Casimir bounds for a Heisenberg magnet in a field on the infinite edge-decorated honeycomb lattice

Site i has spin sᵢ and spin vector Sᵢ (ħ = 1), for which its name also stands. Letters name the sites of a cell, subscripts give the cell's coordinates, and H is the sum of h over all translations. Enclose the ground-state energy per cell, e₀, for
  (a) h = 3a₀₀·c₀₀ + 3a₀₀·d₀₀ + 3a₀₀·f₀₀ + b₀₀·c₀₀ + b₀₀·d₁₀ + b₀₀·f₀₁ − 5(a₀₀ᶻ + b₀₀ᶻ + c₀₀ᶻ + d₀₀ᶻ + f₀₀ᶻ), with all spins 1
  (b) h = a₀₀·c₀₀ + a₀₀·d₀₀ + a₀₀·f₀₀ + 5b₀₀·c₀₀ + 5b₀₀·d₁₀ + 5b₀₀·f₀₁ − 16(a₀₀ᶻ + b₀₀ᶻ + c₀₀ᶻ + d₀₀ᶻ + f₀₀ᶻ), with all spins 1

Bounds are rounded outwards (lower ones down, upper ones up). Percentages come from the rounded numbers as printed.

(a) Giving each term its own lowest eigenvalue, e₀ ≥ −49. Larger blocks can do better, and the addition of angular momenta solves some of them. Translates of a term count as the same term.

If the spins of two groups of sites add up to p ≥ q, the scalar product of their spin vectors is at least −q(p + 1). Two groups of sites whose spins add up to p and q have, at total spin S, a scalar product of at least [S(S+1) − p(p+1) − q(q+1)]/2. When a block's field μ equals one of its allowed values of S, S(S+1)/2 − μS is least there. Allowing single bonds to take shares of the field, write h as the sum of the left sides in
  −c₀₀ᶻ ≥ −1
  3(−d₀₀ᶻ) ≥ −3
  −f₀₀ᶻ ≥ −1
  3[a₀₀·c₀₀ − (a₀₀ + c₀₀)ᶻ] ≥ 3[(2 − 2·2)/2 − 1] = −6
  3a₀₀·d₀₀ ≥ −3·1·2 = −6
  a₀₀·f₀₀ ≥ −1·2 = −2
  2[a₀₀·f₀₀ − (a₀₀ + f₀₀)ᶻ] ≥ 2[(2 − 2·2)/2 − 1] = −4
  b₀₀·c₀₀ − (b₀₀ + c₀₀)ᶻ ≥ (2 − 2·2)/2 − 1 = −2
  b₀₀·d₁₀ − 2(b₀₀ + d₁₀)ᶻ ≥ (6 − 2·2)/2 − 4 = −3
  b₀₀·f₀₁ − 2(b₀₀ + f₀₁)ᶻ ≥ −3
The shared terms add up: −1 − 3 − 1 = −5 for c₀₀ᶻ; −3 − 1·2 = −5 for d₀₀ᶻ; −1 − 2 − 1·2 = −5 for f₀₀ᶻ; −3 − 2 = −5 for a₀₀ᶻ; 1 + 2 = 3 for a₀₀·f₀₀; −1 − 1·2 − 1·2 = −5 for b₀₀ᶻ. So e₀ ≥ −31.

Allowing stars (a site with some of its neighbours), write h as the sum of the left sides in
  (1/3)[a₀₀·c₀₀ − (a₀₀ + c₀₀)ᶻ] ≥ (1/3)[(2 − 2·2)/2 − 1] = −2/3
  b₀₀·c₀₀ − 2(b₀₀ + c₀₀)ᶻ ≥ −3
  (1/3)[b₀₀·d₁₀ − (b₀₀ + d₁₀)ᶻ] ≥ −2/3
  (1/2)[b₀₀·d₁₀ − 2(b₀₀ + d₁₀)ᶻ] ≥ (1/2)[(6 − 2·2)/2 − 4] = −3/2
  (1/3)[b₀₀·f₀₁ − (b₀₀ + f₀₁)ᶻ] ≥ −2/3
  (1/2)[b₀₀·f₀₁ − 2(b₀₀ + f₀₁)ᶻ] ≥ −3/2
  (2/3)[a₀₀·(c₀₀ + d₀₀) − 2(a₀₀ + c₀₀ + d₀₀)ᶻ] ≥ (2/3)[(6 − 2 − 6)/2 − 4] = −10/3
  (2/3)[a₀₀·(c₀₀ + f₀₀) − 2(a₀₀ + c₀₀ + f₀₀)ᶻ] ≥ −10/3
  a₀₀·(d₀₀ + f₀₀) − 2(a₀₀ + d₀₀ + f₀₀)ᶻ ≥ (6 − 2 − 6)/2 − 4 = −5
  (4/3)a₀₀·(c₀₀ + d₀₀ + f₀₀) ≥ −(4/3)·1·4 = −16/3
  (1/6)[b₀₀·(d₁₀ + f₀₁) − 2(b₀₀ + d₁₀ + f₀₁)ᶻ] ≥ (1/6)[(6 − 2 − 6)/2 − 4] = −5/6
Here 1/3 + 2/3 + 2/3 + 4/3 = 3 for a₀₀·c₀₀; −1/3 − (2/3)·2 − (2/3)·2 − 1·2 = −5 for a₀₀ᶻ; −1/3 − 1·2 − (2/3)·2 − (2/3)·2 = −5 for c₀₀ᶻ; −1·2 − 1/3 − (1/2)·2 − 1/3 − (1/2)·2 − (1/6)·2 = −5 for b₀₀ᶻ; 1/3 + 1/2 + 1/6 = 1 for b₀₀·d₁₀, b₀₀·f₀₁; −1/3 − (1/2)·2 − (2/3)·2 − 1·2 − (1/6)·2 = −5 for d₀₀ᶻ, f₀₀ᶻ; 2/3 + 1 + 4/3 = 3 for a₀₀·d₀₀, a₀₀·f₀₀. So e₀ ≥ −155/6 ≥ −25.8334.

For an upper bound, take the state, repeated in every cell, with
  c₀₀ + d₀₀ + f₀₀ (spin 3) and a₀₀ coupled to spin 2 up, with scalar product −4 and ⟨a₀₀ᶻ⟩ = −2/3, ⟨c₀₀ᶻ⟩ = ⟨d₀₀ᶻ⟩ = ⟨f₀₀ᶻ⟩ = 8/9
  b₀₀ᶻ = 1
In a group of sites at its largest spin p, Sᵢ acts as sᵢ/p times the group's spin, and an inner bond gives sᵢsⱼ. The moments follow from a rule: if spins p and q are coupled to total spin S with Sᶻ = S, the first has the mean z component [S(S+1) + p(p+1) − q(q+1)]/(2S + 2). A bond between separate factors of the state gives ⟨Sᵢᶻ⟩⟨Sⱼᶻ⟩. This gives ⟨h⟩ = 3·(−4/3) + 3·(−4/3) + 3·(−4/3) + 8/9 + 8/9 + 8/9 − 5·3 = −73/3 ≤ −24.3333.

Hence −25.8334 ≤ e₀ ≤ −24.3333, a gap of 6.2% of the trial energy's depth below the spectrum's mean (at 0).

(b) Term by term, e₀ ≥ −116.

Allowing single bonds to take shares of the field, write h as the sum of the left sides in
  (9/2)(−a₀₀·c₀₀) ≥ −9/2
  (1/2)(−a₀₀·d₀₀) ≥ −1/2
  8(−d₀₀ᶻ) ≥ −8
  8(−f₀₀ᶻ) ≥ −8
  (11/2)[a₀₀·c₀₀ − 2(a₀₀ + c₀₀)ᶻ] ≥ (11/2)[(6 − 2·2)/2 − 4] = −33/2
  (3/2)[a₀₀·d₀₀ − 2(a₀₀ + d₀₀)ᶻ] ≥ (3/2)[(6 − 2·2)/2 − 4] = −9/2
  a₀₀·f₀₀ − 2(a₀₀ + f₀₀)ᶻ ≥ −3
  5[b₀₀·c₀₀ − (b₀₀ + c₀₀)ᶻ] ≥ 5[(2 − 2·2)/2 − 1] = −10
  5[b₀₀·d₁₀ − (b₀₀ + d₁₀)ᶻ] ≥ −10
  4[b₀₀·f₀₁ − (b₀₀ + f₀₁)ᶻ] ≥ 4[(2 − 2·2)/2 − 1] = −8
  b₀₀·f₀₁ − 2(b₀₀ + f₀₁)ᶻ ≥ −3
Here −9/2 + 11/2 = 1 for a₀₀·c₀₀; −1/2 + 3/2 = 1 for a₀₀·d₀₀; −8 − (3/2)·2 − 5 = −16 for d₀₀ᶻ; −8 − 1·2 − 4 − 1·2 = −16 for f₀₀ᶻ; −(11/2)·2 − (3/2)·2 − 1·2 = −16 for a₀₀ᶻ; −(11/2)·2 − 5 = −16 for c₀₀ᶻ; −5 − 5 − 4 − 1·2 = −16 for b₀₀ᶻ; 4 + 1 = 5 for b₀₀·f₀₁. So e₀ ≥ −76.

Allowing stars, write h as the sum of the left sides in
  10(−a₀₀ᶻ) ≥ −10
  a₀₀·c₀₀ − 2(a₀₀ + c₀₀)ᶻ ≥ −3
  a₀₀·d₀₀ − 2(a₀₀ + d₀₀)ᶻ ≥ −3
  a₀₀·f₀₀ − 2(a₀₀ + f₀₀)ᶻ ≥ −3
  (1/2)[b₀₀·(c₀₀ + d₁₀) − 2(b₀₀ + c₀₀ + d₁₀)ᶻ] ≥ (1/2)[(6 − 2 − 6)/2 − 4] = −5/2
  (1/3)[b₀₀·(c₀₀ + d₁₀) − 3(b₀₀ + c₀₀ + d₁₀)ᶻ] ≥ (1/3)[(12 − 2 − 6)/2 − 9] = −7/3
  (1/2)[b₀₀·(c₀₀ + f₀₁) − 2(b₀₀ + c₀₀ + f₀₁)ᶻ] ≥ −5/2
  (1/3)[b₀₀·(c₀₀ + f₀₁) − 3(b₀₀ + c₀₀ + f₀₁)ᶻ] ≥ −7/3
  (1/2)[b₀₀·(d₁₀ + f₀₁) − 2(b₀₀ + d₁₀ + f₀₁)ᶻ] ≥ −5/2
  (1/3)[b₀₀·(d₁₀ + f₀₁) − 3(b₀₀ + d₁₀ + f₀₁)ᶻ] ≥ −7/3
  (10/3)[b₀₀·(c₀₀ + d₁₀ + f₀₁) − 3(b₀₀ + c₀₀ + d₁₀ + f₀₁)ᶻ] ≥ (10/3)[(12 − 2 − 12)/2 − 9] = −100/3
Here −10 − 1·2 − 1·2 − 1·2 = −16 for a₀₀ᶻ; −1·2 − (1/2)·2 − (1/3)·3 − (1/2)·2 − (1/3)·3 − (10/3)·3 = −16 for c₀₀ᶻ, d₀₀ᶻ, f₀₀ᶻ; 1/2 + 1/3 + 1/2 + 1/3 + 10/3 = 5 for b₀₀·c₀₀, b₀₀·d₁₀, b₀₀·f₀₁; −(1/2)·2 − (1/3)·3 − (1/2)·2 − (1/3)·3 − (1/2)·2 − (1/3)·3 − (10/3)·3 = −16 for b₀₀ᶻ. So e₀ ≥ −401/6 ≥ −66.8334.

For an upper bound, take the state, repeated in every cell, with
  c₀₀ + d₁₀ + f₀₁ (spin 3) and b₀₀ coupled to spin 3 up, with scalar product −1 and ⟨b₀₀ᶻ⟩ = 1/4, ⟨c₀₀ᶻ⟩ = ⟨d₁₀ᶻ⟩ = ⟨f₀₁ᶻ⟩ = 11/12
  a₀₀ᶻ = 1
This gives ⟨h⟩ = 11/12 + 11/12 + 11/12 + 5·(−1/3) + 5·(−1/3) + 5·(−1/3) − 16·4 = −265/4 = −66.25.

Hence −66.8334 ≤ e₀ ≤ −66.25, a gap of 0.88% of the trial energy's depth below the spectrum's mean (at 0).